Three bosons on a ring with a barrier

Three bosons (ħ = m = 1) move in the continuum on a ring of circumference 4, with −2 ≤ x ≤ 2, in the potential v(x) = 2χ[−0.5, 0.5], where χ is 1 on its interval and 0 elsewhere. They have the Rydberg-dressed repulsion w(r) = 1/[1 + (r/2)⁶] along the chord r = (4/π)|sin(πΔx/4)|. E is the lowest level without flux. What does a flux Φ of half a quantum do?

Bounds, including those on w and one-particle levels, are rounded outwards (lower ones down, upper ones up). Tabulated gaps come from the printed numbers.

The lowest one-particle levels are:
Φ | orbital | free wavenumber | energy to first order in v | certified at least
0 | 1 | 0 | 0 + 0.500 | 0.261
0 | 2, 3 | ±(1/2)π | 1.234 + 0.500 ± 0.318 | 1.382, 2.114
½ | 1, 2 | ±(1/4)π | 0.308 + 0.500 ± 0.450 | 0.347, 0.997
Dropping w gives E ≥ 3 × 0.261 = 0.783, and w ≥ w(4/π) ≥ 0.937 for each of three pairs raises that to 3.594.

A preliminary trial state gives E ≤ 3.74. Bazley's inequality w ≥ P[P(w + c)⁻¹P]⁻¹P − c holds for any projection P and shift c > 0. If P keeps the orbital products with energy under the cutoff 3.74 + 3c, all others stay at or above 3.74, and a finite matrix gives the bound. Projected singly, the pairs in the orbitals (1,1,1), even or odd under exchange, would trade means for harmonic means:
pair | number | ⟨w⟩ | 1/⟨1/(w + 1)⟩ − 1
(1,1) even | 3 | 0.985 | 0.985
First order is about 0.783 + 3 × 0.985 ≈ 3.738. The cutoff 6.74 keeps twelve states and gives 3.737. The best trial state's main configurations in the first eight orbitals have these uncertified weights.
orbitals | energy | in that matrix's lowest state | in the best trial state
(1,1,1) | 3 × 0.261 = 0.783 | 0.9997 | 0.9997
all others | – | 0.0003 | 0.0003

Rayleigh–Ritz gives upper bounds, and gaps are relative to w's effect, 2.96.
c | cutoff | states | lower | upper | gap | time
1 | 6.74 | 12 | 3.73795 | 3.73808 | 0.0044% | 50 ms
3 | 12.74 | 30 | 3.738019 | 3.738062 | 0.0015% | 50 ms
7 | 24.74 | 82 | 3.738021 | 3.738061 | 0.0014% | 50 ms
15 | 48.74 | 215 | 3.738021 | 3.738061 | 0.0014% | 80 ms
30 | 93.74 | 542 | 3.738021 | 3.738061 | 0.0014% | 0.25 s
At the fixed cutoff 48.74, c = 0.75 gives 3.738021, c = 7.5 gives 3.738021, c = 15 gives 3.738021 and c = 16.5 gives only the omitted states' 48.74 − 3 × 16.5 = −0.76. Altogether 3.738021 ≤ E ≤ 3.738061. Even without w, the enclosures of the orbital energies would leave a gap of 3.8×10⁻⁵.

The same method encloses the other state.
state | bound without w | main orbitals and weight | lower | upper | minus E
lowest level at Φ = ½ | 1.041 | (1,1,1), over 99% | 4.009789 | 4.009810 | [0.271728, 0.271789]
The flux raises the ground state by between 0.271728 and 0.271789.

Other repulsions give:
w | ground state at Φ = 0 | at Φ = ½ | shift
0.1/[1 + (r/2)⁶] | [1.07864, 1.07869] | [1.34060, 1.34063] | [0.26191, 0.26199]
0.25/[1 + (r/2)⁶] | [1.52195, 1.52199] | [1.78553, 1.78556] | [0.26354, 0.26361]
0.5/[1 + (r/2)⁶] | [2.26072, 2.26077] | [2.52702, 2.52705] | [0.26625, 0.26633]
1.5/[1 + (r/2)⁶] | [5.21499, 5.21503] | [5.49226, 5.49229] | [0.27723, 0.27730]